# Superexchange as a rigorous lower bound: 6 electrons in 5 orbitals of propiolic acid with the three bonds at C3 each 32° out of plane

Propiolic acid (C₃H₂O₂, SMILES C#CC(=O)O, with its heavy atoms numbered from the left), with the three bonds at C3 each 32° out of plane. Bond lengths in Å: C1–C2, C3–O4 1.20. We keep 6 electrons in 5 atom-centred combinations of RHF/6-31G orbitals, and freeze the other 30. They are 1 = p(C1), 2 = p(C2), 3 = sp(C3), 4 = p(O4), 5 = p(O5). Only the Coulomb integrals (pp|qq) are kept, and the mean field of the others is included in h.

H = Σ h_pq E_pq + ½ Σ (pq|rs) (E_pq E_rs − δ_qr E_ps), where E_pq = a†_p↑ a_q↑ + a†_p↓ a_q↓. It is defined by these rounded integrals, in units of 10 millihartree, with h_pq = h_qp and (pq|rs) = (qp|rs) = (rs|pq). Any others are zero.
h11 = −143, h22 = −185, h33 = −206, h44 = −203, h55 = −237, h12 = −19, h13 = −1, h23 = 8, h24 = −5, h25 = −5, h34 = 17, h35 = 10, h45 = −2
(11|11) = 63, (11|22) = 36, (11|33) = 18, (11|44) = 17, (11|55) = 17, (22|22) = 66, (22|33) = 30, (22|44) = 27, (22|55) = 27, (33|33) = 69, (33|44) = 36, (33|55) = 33, (44|44) = 80, (44|55) = 27, (55|55) = 79

Proved bounds are rounded outwards, and the gaps between them come from the printed numbers. Means, estimates and other approximate numbers below are rounded one at a time, so a list of them can miss its exact total in the last digit, and one that shows as zero may just be small. The bounds and gains that are used to compare choices come from unrounded coefficients, so a proof with rounded ones can differ from them. Choices that are combined are tuned again together, so their gains do not simply add.

The aim is to bound the lowest energy E of 6 electrons from below, starting from the limit of weak hopping. Write n_p = E_pp, T_pq = E_pq + E_qp and S_p for the spin in orbital p, with numbers in place of subscripts, as in T12.

## Charges, spins and hops

H = D − 19 T12 − T13 + 8 T23 − 5 T24 − 5 T25 + 17 T34 + 10 T35 − 2 T45,
where D depends only on the occupations. It is Σ h_pp n_p, plus (pp|pp) for each doubly occupied orbital, plus (pp|qq) n_p n_q for each p < q.

Writing the occupations of orbitals 1 to 5 in a row, D is lowest for 11112, where it is −760. If the hops t T_pq between two singly occupied orbitals lead to occupations that are higher by Δ and Δ′, second-order perturbation theory lowers their singlet by J ≈ 2t²/Δ + 2t²/Δ′. That is Anderson's superexchange, which is an estimate and not a bound.

| hop | t | rise in D | estimated J |
| --- | --- | --- | --- |
| T12 | −19 | 27 (to 20112), 30 (to 02112) | 50.81 |
| T13 | −1 | 63 (to 21012), 33 (to 01212) | 0.09 |
| T23 | 8 | 54 (to 12012), 21 (to 10212) | 8.47 |
| T24 | −5 | 70 (to 12102), 22 (to 10122) | 2.99 |
| T25 | −5 | 55 (to 12111) | none |
| T34 | 17 | 46 (to 11202), 31 (to 11022) | 31.21 |
| T35 | 10 | 34 (to 11211) | none |
| T45 | −2 | 38 (to 11121) | none |

## A trial state

H is small enough to diagonalize numerically, so we use the ground state to choose the total spin and up to six ways to pair the spins. Start from a spin state Φ with the occupations 11112, creating the electrons in the order of their orbitals. A bracket [pq] means that the spins of p and q are ↑↓ − ↓↑. Then mix in the hops, with amplitudes that are tuned between 0 and twice the estimate −t/Δ, and rounded:
Φ = [12][34]
X = 0.43 E12 + 0.38 E21 + 0.03 E13 − 0.14 E23 − 0.06 E32 + 0.11 E24 + 0.09 E25 − 0.28 E34 − 0.4 E43 − 0.24 E35
ψ = (1 + X + X²/2) Φ
Summing exactly over its determinants gives, for the main couplings and hops,
⟨S1·S2⟩ ≈ −0.55, ⟨S2·S3⟩ ≈ 0.00, ⟨S3·S4⟩ ≈ −0.57
⟨T12⟩ ≈ 1.68, ⟨T23⟩ ≈ −0.20, ⟨T24⟩ ≈ 0.12, ⟨T25⟩ ≈ 0.11, ⟨T34⟩ ≈ −1.52, ⟨T35⟩ ≈ −0.31
The hops contribute −63.298 to its energy and the rest of H −743.905, both rounded up, so E ≤ −807.20.

## Completing the square on each hop

When orbitals p and q hold two electrons, T_pq connects only their singlet |s⟩ to |20⟩ and |02⟩, each with the amplitude √2. For any α, α′ > 0 take the vectors x = α|20⟩ + √2 t|s⟩ and y = α′|02⟩ + √2 t|s⟩. The nonnegative operator xx†/α + yy†/α′ is then that part of t T_pq, plus α|20⟩⟨20| + α′|02⟩⟨02| + J|s⟩⟨s|. When they hold one or three electrons, T_pq has the eigenvalues ±1, so t T_pq + |t| ≥ 0. Altogether,
t T_pq ≥ −F(n_p, n_q) − J |s⟩⟨s|, with J = 2t²/α + 2t²/α′,
where F(2, 0) = α, F(0, 2) = α′, F = |t| when n_p + n_q is odd, and F = 0 otherwise. On singly occupied orbitals |s⟩⟨s| = ¼ − S_p·S_q.

A larger α gives a smaller J, but it is taken from the energy of the ionic occupations, which mustn't sink below the rest. So α can be about Δ, less |t| for each other hop that the transfer leaves with an odd number of electrons, plus the spin energy that the transfer destroys. Occupations with two transfers limit the sum of two α, and at a fixed sum, Σ t²/α is least with each α in proportion to |t|. These values were tuned numerically, and each J is rounded up. To allow for rounding, the tuning for a proof keeps 1.5 millihartree to spare on all the occupations but those of Φ.

| hop | Σ of the sizes of the other hops at its ends | α | α′ | J |
| --- | --- | --- | --- | --- |
| T12 | 19 | 44 | 51 | 30.57 |
| T13 | 54 | 6.1 | 3.4 | 0.92 |
| T23 | 57 | 21 | 21 | 12.2 |
| T24 | 51 | 22 | 19 | 4.91 |
| T25 | 44 | 58 | 4.8 | 11.28 |
| T34 | 26 | 61 | 41 | 23.58 |
| T35 | 33 | 87 | 7.7 | 28.28 |
| T45 | 37 | 21 | 2.8 | 3.24 |

A hop that has an odd number of electrons in 11112 itself would lose a whole |t| there. But its two values of F need only have a product of at least t², so move most of the cost to the other side:
T25: F(2, 1) = 19 and F(1, 2) = 1.32
T35: F(2, 1) = 25 and F(1, 2) = 4
T45: F(2, 1) = 6.2 and F(1, 2) = 0.65

Now H is at least D − Σ F plus spin terms. These are −J/4 for each hop whose orbitals are both singly occupied, and the Heisenberg model
30.57 S1·S2 + 0.92 S1·S3 + 12.2 S2·S3 + 4.91 S2·S4 + 11.28 S2·S5 + 23.58 S3·S4 + 28.28 S3·S5 + 3.24 S4·S5

## Bounding the spins

In 11112 only orbitals 1, 2, 3 and 4 have spins, so concentrate on the couplings among those, and bound each of the others by itself. Each S_p·S_q lies between −¾ and ¼, which gives about −54.14. But a spin can't satisfy all its couplings at once, so split the model into clusters and bound each whole. Three spins with the couplings a, b and c have their lowest doublet at −(a + b + c)/4 − ½ √(a² + b² + c² − ab − bc − ca), because adding (a + b + c)/4 leaves an operator whose square is constant on doublets. The formula for three spins also gives the lowest singlet of four spins, with a, b, c = J12 + J34, J13 + J24, J14 + J23 in terms of their couplings. Every level of four spins that isn't a singlet appears among the four states with one spin down.

- 30.57 S1·S2 + 0.92 S1·S3 + 12.2 S2·S3 + 4.91 S2·S4 + 23.58 S3·S4 has a, b, c = 54.15, 5.83, 12.2, so the lowest singlet is near −40.78, the lowest state with one spin down near −18.78 and the state with all spins up near 18.05. It is at least −40.79.

With −J/4 for each hop between lone spins, summed and rounded down, the spin terms in 11112 are at least −40.79 − 18.05 = −58.84.

## Checking the occupations

An empty or doubly occupied orbital has no spin, so it drops out of its clusters, and what is left of each is bounded in the same way, rounding down. What remains is a classical problem: to find the lowest total among the 45 ways to occupy the orbitals. The closest contenders are these.

| occupations | D − D(11112) | Σ F | spin terms, at least | total |
| --- | --- | --- | --- | --- |
| 11112 | 0 | 5.97 | −58.84 | −64.81 |
| 20112 | 27 | 67.45 | −23.59 | −64.04 |
| 02112 | 30 | 69.65 | −23.59 | −63.24 |
| 11022 | 31 | 64.02 | −30.58 | −63.6 |
| 11211 | 34 | 51 | −46.48 | −63.48 |
| 11121 | 38 | 28.2 | −74.38 | −64.58 |
| 11202 | 46 | 79.12 | −30.58 | −63.7 |
| 20022 | 60 | 122.6 | 0 | −62.6 |
| 20121 | 65 | 100.2 | −28.28 | −63.48 |
| 20202 | 71 | 133.6 | 0 | −62.6 |

The other 35 have totals of at least −62.48. Hence E ≥ −760 − 64.81 = −824.81.

The lower bound is at most 17.61 below the upper bound. Evaluating each nonnegative part in ψ shows where that slack lies.

| part | slack |
| --- | --- |
| the squares for T12 | 2.49 |
| the squares for T23 | 3.77 |
| the squares for T24 | 2.56 |
| the squares for T25 | 1.29 |
| the squares for T34 | 2.16 |
| the squares for T35 | 1.73 |
| the squares for the weaker hops | 1.86 |
| the bounds on the spin terms | 0.36 |
| occupations whose total isn't the lowest | 1.37 |
| rounding of the total and of the rows above | 0.02 |

## Letting α depend on the other orbitals

A transfer can cost much less once other electrons have moved, and a single α has to respect the cheapest case. The least rise in D for each of the main hops between lone spins, first from 11112 and then from any occupations with one electron at each of its ends, is: T12, 27 and 25; T13, 33 and 8; T23, 21 and −6; T24, 22 and −3; T34, 31 and 29.

The other orbitals' occupations commute with T_pq, so its squares may depend on them. When they differ from those in 11112, use other values β and β′ in place of α and α′. The singlet then costs 2t²/β + 2t²/β′, and any excess over J, rounded up, becomes F(1, 1).

With everything optimized again and nothing rounded, the bound would be about −823.85 without any β. From there, using β for one hop would gain (computed, not proved): T12, 0.09; T13, 0.04; T23, 0.27; T24, 0.00; T34, 0.02. Doing it for all of these would gain 0.35. That is too little of the gap of 17.61 to be worth a second proof.

## Result

So −824.81 ≤ E ≤ −807.20 is proved for this Hamiltonian. The window is 17.61 wide (about 176 millihartree). Diagonalizing in floating point gives E ≈ −809.87, which isn't part of the proof.

# The same method for 4 electrons in 4 orbitals of triplet acrolein with its H5–C1–C2–C3 dihedral at 180°

Triplet acrolein (C₃H₄O, SMILES C=CC=O, with its heavy atoms numbered from the left), turned about its C1–C2 bond so that the dihedral H5–C1–C2–C3 is 180° (from 171°). Bond lengths in Å: C1–C2 1.37; C2–C3 1.40. We keep 4 electrons in 4 atom-centred combinations of ROHF/6-31G orbitals of the triplet, and freeze the other 26. They are 1 = p(C1), 2 = p(C2), 3 = p(C3), 4 = p(O). Only the Coulomb integrals (pp|qq) are kept, and the mean field of the others is included in h.

H = Σ h_pq E_pq + ½ Σ (pq|rs) (E_pq E_rs − δ_qr E_ps), where E_pq = a†_p↑ a_q↑ + a†_p↓ a_q↓. It is defined by these rounded integrals, in units of 10 millihartree, with h_pq = h_qp and (pq|rs) = (qp|rs) = (rs|pq). Any others are zero.
h11 = −106, h22 = −124, h33 = −121, h44 = −139, h12 = −15, h13 = 2, h23 = −14
(11|11) = 57, (11|22) = 32, (11|33) = 20, (11|44) = 15, (22|22) = 63, (22|33) = 31, (22|44) = 22, (33|33) = 56, (33|44) = 40, (44|44) = 75

The aim is to bound the lowest energy E of 4 electrons from below, starting from the limit of weak hopping.

## Charges, spins and hops

H = D − 15 T12 + 2 T13 − 14 T23,
where D depends only on the occupations. It is Σ h_pp n_p, plus (pp|pp) for each doubly occupied orbital, plus (pp|qq) n_p n_q for each p < q.

Writing the occupations of orbitals 1 to 4 in a row, D is lowest for 1111, where it is −330.

| hop | t | rise in D | estimated J |
| --- | --- | --- | --- |
| T12 | −15 | 25 (to 2011), 31 (to 0211) | 32.52 |
| T13 | 2 | 28 (to 2101), 45 (to 0121) | 0.46 |
| T23 | −14 | 23 (to 1201), 34 (to 1021) | 28.57 |

## A trial state

H is small enough to diagonalize numerically, so we use the ground state to choose the total spin and up to six ways to pair the spins. Start from a spin state Φ with the occupations 1111, creating the electrons in the order of their orbitals. A bracket [pq] means that the spins of p and q are ↑↓ − ↓↑, and any other lone spin is up. Then mix in the hops, with amplitudes that are tuned between 0 and twice the estimate −t/Δ, and rounded:
Φ = 2[12] − [13]
X = 0.58 E12 + 0.49 E21 − 0.14 E13 + 0.54 E23 + 0.39 E32
ψ = (1 + X + X²/2) Φ
Summing exactly over its determinants gives, for the main couplings and hops,
⟨S1·S2⟩ ≈ −0.34, ⟨S2·S3⟩ ≈ −0.30
⟨T12⟩ ≈ 1.32, ⟨T23⟩ ≈ 1.20
The hops contribute −36.72 to its energy and the rest of H −319.89, both rounded up, so E ≤ −356.61.

## Completing the square on each hop

These values were tuned numerically, and each J is rounded up.

| hop | Σ of the sizes of the other hops at its ends | α | α′ | J |
| --- | --- | --- | --- | --- |
| T12 | 16 | 43 | 41 | 21.45 |
| T13 | 29 | 20 | 20 | 0.8 |
| T23 | 17 | 23 | 51 | 24.73 |

Now H is at least D − Σ F plus spin terms. These are −J/4 for each hop whose orbitals are both singly occupied, and the Heisenberg model
21.45 S1·S2 + 0.8 S1·S3 + 24.73 S2·S3

## Bounding the spins

Each S_p·S_q lies between −¾ and ¼, which gives about −35.24. But a spin can't satisfy all its couplings at once, so split the model into clusters and bound each whole.

- 21.45 S1·S2 + 0.8 S1·S3 + 24.73 S2·S3 has a, b, c = 21.45, 0.8, 24.73, so the lowest doublet is near −22.98 and the state with all spins up near 11.75. It is at least −22.99.

With −J/4 for each hop between lone spins, summed and rounded down, the spin terms in 1111 are at least −22.99 − 11.75 = −34.74.

## Checking the occupations

What remains is a classical problem: to find the lowest total among the 19 ways to occupy the orbitals. The closest contenders are these.

| occupations | D − D(1111) | Σ F | spin terms, at least | total |
| --- | --- | --- | --- | --- |
| 1111 | 0 | 0 | −34.74 | −34.74 |
| 1102 | 3 | 16 | −21.46 | −34.46 |
| 2011 | 25 | 59 | 0 | −34 |
| 0202 | 30 | 64 | 0 | −34 |
| 2002 | 32 | 63 | 0 | −31 |
| 1021 | 34 | 68 | 0 | −34 |

The other 13 have totals of at least −26. Hence E ≥ −330 − 34.74 = −364.74.

The lower bound is at most 8.13 below the upper bound.

| part | slack |
| --- | --- |
| the squares for T12 | 0.91 |
| the squares for T13 | 1.40 |
| the squares for T23 | 2.29 |
| the bounds on the spin terms | 0.15 |
| occupations whose total isn't the lowest | 3.37 |
| rounding of the total and of the rows above | 0.01 |

## Letting α depend on the other orbitals

The least rise in D for each of the main hops between lone spins, first from 1111 and then from any occupations with one electron at each of its ends, is: T12, 25 and 21; T13, 28 and 2; T23, 23 and −7.

The other orbitals' occupations commute with T_pq, so its squares may depend on them. When they differ from those in 1111, use other values β and β′ in place of α and α′.

With everything optimized again and nothing rounded, the bound would be about −364.37 without any β. From there, using β for one hop would gain (computed, not proved): T12, 1.31; T13, 0.00; T23, 1.31. Doing it for all of these would gain 1.31. A hop can help with others though not alone, so start from all of them, and leave out each in turn, smallest gain first, if nine tenths of that total remains. Do it for T23.

| hop | α | α′ | J | β, β′ and F(1, 1) |
| --- | --- | --- | --- | --- |
| T12 | 42 | 48 | 20.09 | none |
| T13 | 2.8 | 2.8 | 5.72 | none |
| T23 | 32 | 32 | 24.5 | 15, 28, 15.64 |

The clusters become
- 20.09 S1·S2 + 5.72 S1·S3 + 24.5 S2·S3 has a, b, c = 20.09, 5.72, 24.5, so the lowest doublet is near −21.08 and the state with all spins up near 12.58. It is at least −21.09.

With −J/4 for each hop between lone spins, summed and rounded down, the spin terms in 1111 are at least −21.09 − 12.58 = −33.67.

| occupations | D − D(1111) | Σ F | spin terms, at least | total |
| --- | --- | --- | --- | --- |
| 1111 | 0 | 0 | −33.67 | −33.67 |
| 1102 | 3 | 16 | −20.1 | −33.1 |
| 2011 | 25 | 58 | 0 | −33 |
| 0202 | 30 | 63 | 0 | −33 |
| 0211 | 31 | 64 | 0 | −33 |

The other 14 have totals of at least −26. Hence E ≥ −330 − 33.67 = −363.67.

The lower bound is at most 7.06 below the upper bound.

| part | slack |
| --- | --- |
| the squares for T12 | 0.66 |
| the squares for T13 | 0.67 |
| the squares for T23 | 2.21 |
| the bounds on the spin terms | 0.25 |
| occupations whose total isn't the lowest | 3.25 |
| rounding of the total and of the rows above | 0.02 |

## Result

So −363.67 ≤ E ≤ −356.61 is proved for this Hamiltonian. The window is 7.06 wide (about 71 millihartree). Diagonalizing in floating point gives E ≈ −356.70, which isn't part of the proof.

# The same method for one C–C π bond and two unpaired electrons of triplet acrolein with its H5–C1–C2–C3 dihedral at 115°

Triplet acrolein (C₃H₄O, SMILES C=CC=O, with its heavy atoms numbered from the left), turned about its C1–C2 bond so that the dihedral H5–C1–C2–C3 is 115° (from 171°). Bond lengths in Å: C2–C3 1.40. We keep 4 electrons in 4 atom-centred combinations of ROHF/6-31G orbitals of the triplet, and freeze the other 26. They are 1 = p(C1), 2 = p(C2), 3 = p(C3), 4 = p(O). Only the Coulomb integrals (pp|qq) are kept, and the mean field of the others is included in h.

H = Σ h_pq E_pq + ½ Σ (pq|rs) (E_pq E_rs − δ_qr E_ps), where E_pq = a†_p↑ a_q↑ + a†_p↓ a_q↓. It is defined by these rounded integrals, in units of 10 millihartree, with h_pq = h_qp and (pq|rs) = (qp|rs) = (rs|pq). Any others are zero.
h11 = −106, h22 = −126, h33 = −124, h44 = −138, h12 = −6, h14 = −1, h23 = −16, h34 = 2
(11|11) = 54, (11|22) = 31, (11|33) = 21, (11|44) = 15, (22|22) = 59, (22|33) = 32, (22|44) = 24, (33|33) = 60, (33|44) = 37, (44|44) = 75

The aim is to bound the lowest energy E of 4 electrons from below, starting from the limit of weak hopping.

## Charges, spins and hops

H = D − 6 T12 − T14 − 16 T23 + 2 T34,
where D depends only on the occupations. It is Σ h_pp n_p, plus (pp|pp) for each doubly occupied orbital, plus (pp|qq) n_p n_q for each p < q.

Writing the occupations of orbitals 1 to 4 in a row, D is lowest for 1111, where it is −334.

| hop | t | rise in D | estimated J |
| --- | --- | --- | --- |
| T12 | −6 | 23 (to 2011), 28 (to 0211) | 5.70 |
| T14 | −1 | 62 (to 2110), 37 (to 0112) | 0.09 |
| T23 | −16 | 22 (to 1201), 33 (to 1021) | 38.79 |
| T34 | 2 | 51 (to 1120), 10 (to 1102) | 0.96 |

## A trial state

H is small enough to diagonalize numerically, so we use the ground state to choose the total spin and up to six ways to pair the spins. Start from a spin state Φ with the occupations 1111, creating the electrons in the order of their orbitals. A bracket [pq] means that the spins of p and q are ↑↓ − ↓↑. Then mix in the hops, with amplitudes that are tuned between 0 and twice the estimate −t/Δ, and rounded:
Φ = 10[14][23] − [12][34]
X = 0.27 E12 + 0.21 E21 + 0.02 E14 + 0.04 E41 + 0.56 E23 + 0.44 E32 − 0.05 E34 − 0.15 E43
ψ = (1 + X + X²/2) Φ
Summing exactly over its determinants gives, for the main couplings and hops,
⟨S1·S2⟩ ≈ −0.06, ⟨S2·S3⟩ ≈ −0.50
⟨T12⟩ ≈ 0.41, ⟨T23⟩ ≈ 1.78
The hops contribute −31.475 to its energy and the rest of H −325.227, both rounded up, so E ≤ −356.70.

## Completing the square on each hop

These values were tuned numerically, and each J is rounded up.

| hop | Σ of the sizes of the other hops at its ends | α | α′ | J |
| --- | --- | --- | --- | --- |
| T12 | 17 | 29 | 14 | 7.63 |
| T14 | 8 | 8.1 | 3.8 | 0.78 |
| T23 | 8 | 40 | 51 | 22.84 |
| T34 | 17 | 9.9 | 4.7 | 2.52 |

Now H is at least D − Σ F plus spin terms. These are −J/4 for each hop whose orbitals are both singly occupied, and the Heisenberg model
7.63 S1·S2 + 0.78 S1·S4 + 22.84 S2·S3 + 2.52 S3·S4

## Bounding the spins

Each S_p·S_q lies between −¾ and ¼, which gives about −25.33. But a spin can't satisfy all its couplings at once, so split the model into clusters and bound each whole.

- 7.63 S1·S2 + 0.78 S1·S4 + 22.84 S2·S3 + 2.52 S3·S4 has a, b, c = 10.15, 0, 23.62, so the lowest singlet is near −18.70, the lowest state with one spin down near −17.42 and the state with all spins up near 8.44. It is at least −18.71.

With −J/4 for each hop between lone spins, summed and rounded down, the spin terms in 1111 are at least −18.71 − 8.45 = −27.16.

## Checking the occupations

What remains is a classical problem: to find the lowest total among the 19 ways to occupy the orbitals. The closest contenders are these.

| occupations | D − D(1111) | Σ F | spin terms, at least | total |
| --- | --- | --- | --- | --- |
| 1111 | 0 | 0 | −27.16 | −27.16 |
| 1201 | 22 | 48 | −0.79 | −26.79 |
| 2011 | 23 | 46 | −2.52 | −25.52 |
| 1021 | 33 | 59 | −0.79 | −26.79 |
| 0202 | 36 | 62.5 | 0 | −26.5 |
| 2020 | 72 | 98 | 0 | −26 |

The other 13 have totals of at least −19.34. Hence E ≥ −334 − 27.16 = −361.16.

The lower bound is at most 4.46 below the upper bound.

| part | slack |
| --- | --- |
| the squares for T12 | 1.67 |
| the squares for T23 | 0.18 |
| the squares for the weaker hops | 1.44 |
| the bounds on the spin terms | 0.23 |
| occupations whose total isn't the lowest | 0.93 |
| rounding of the total and of the rows above | 0.01 |

## Letting α depend on the other orbitals

The least rise in D for each of the main hops between lone spins, first from 1111 and then from any occupations with one electron at each of its ends, is: T12, 23 and 21; T14, 37 and 14; T23, 22 and −1; T34, 10 and 8.

The other orbitals' occupations commute with T_pq, so its squares may depend on them. When they differ from those in 1111, use other values β and β′ in place of α and α′.

With everything optimized again and nothing rounded, the bound would be about −360.96 without any β. From there, using β for one hop would gain (computed, not proved): T12, 1.37; T14, 0.53; T23, 1.40; T34, 0.77. Doing it for all of these would gain 1.79. A hop can help with others though not alone, so start from all of them, and leave out each in turn, smallest gain first, if nine tenths of that total remains. Do it for T12 and T23.

| hop | α | α′ | J | β, β′ and F(1, 1) |
| --- | --- | --- | --- | --- |
| T12 | 30 | 35 | 4.46 | 19, 15, 4.13 |
| T14 | 24 | 13 | 0.24 | none |
| T23 | 38 | 49 | 23.93 | 22, 28, 17.63 |
| T34 | 25 | 9.6 | 1.16 | none |

The clusters become
- 4.46 S1·S2 + 0.24 S1·S4 + 23.93 S2·S3 + 1.16 S3·S4 has a, b, c = 5.62, 0, 24.17, so the lowest singlet is near −18.40, the lowest state with one spin down near −18.04 and the state with all spins up near 7.45. It is at least −18.41.

With −J/4 for each hop between lone spins, summed and rounded down, the spin terms in 1111 are at least −18.41 − 7.45 = −25.86.

| occupations | D − D(1111) | Σ F | spin terms, at least | total |
| --- | --- | --- | --- | --- |
| 1111 | 0 | 0 | −25.86 | −25.86 |
| 1102 | 10 | 30.73 | −4.47 | −25.2 |
| 1201 | 22 | 46 | −0.24 | −24.24 |
| 2011 | 23 | 47 | −1.16 | −25.16 |
| 0211 | 28 | 52 | −1.16 | −25.16 |
| 1021 | 33 | 57 | −0.24 | −24.24 |
| 0202 | 36 | 59.6 | 0 | −23.6 |
| 0112 | 37 | 38.63 | −23.94 | −25.57 |
| 2020 | 72 | 96 | 0 | −24 |

The other 10 have totals of at least −11.57. Hence E ≥ −334 − 25.86 = −359.86.

The lower bound is at most 3.16 below the upper bound.

| part | slack |
| --- | --- |
| the squares for T12 | 1.14 |
| the squares for T23 | 0.30 |
| the squares for the weaker hops | 0.68 |
| the bounds on the spin terms | 0.01 |
| occupations whose total isn't the lowest | 1.02 |
| rounding of the total and of the rows above | 0.01 |

## Result

So −359.86 ≤ E ≤ −356.70 is proved for this Hamiltonian. The window is 3.16 wide (about 32 millihartree). Diagonalizing in floating point gives E ≈ −356.77, which isn't part of the proof.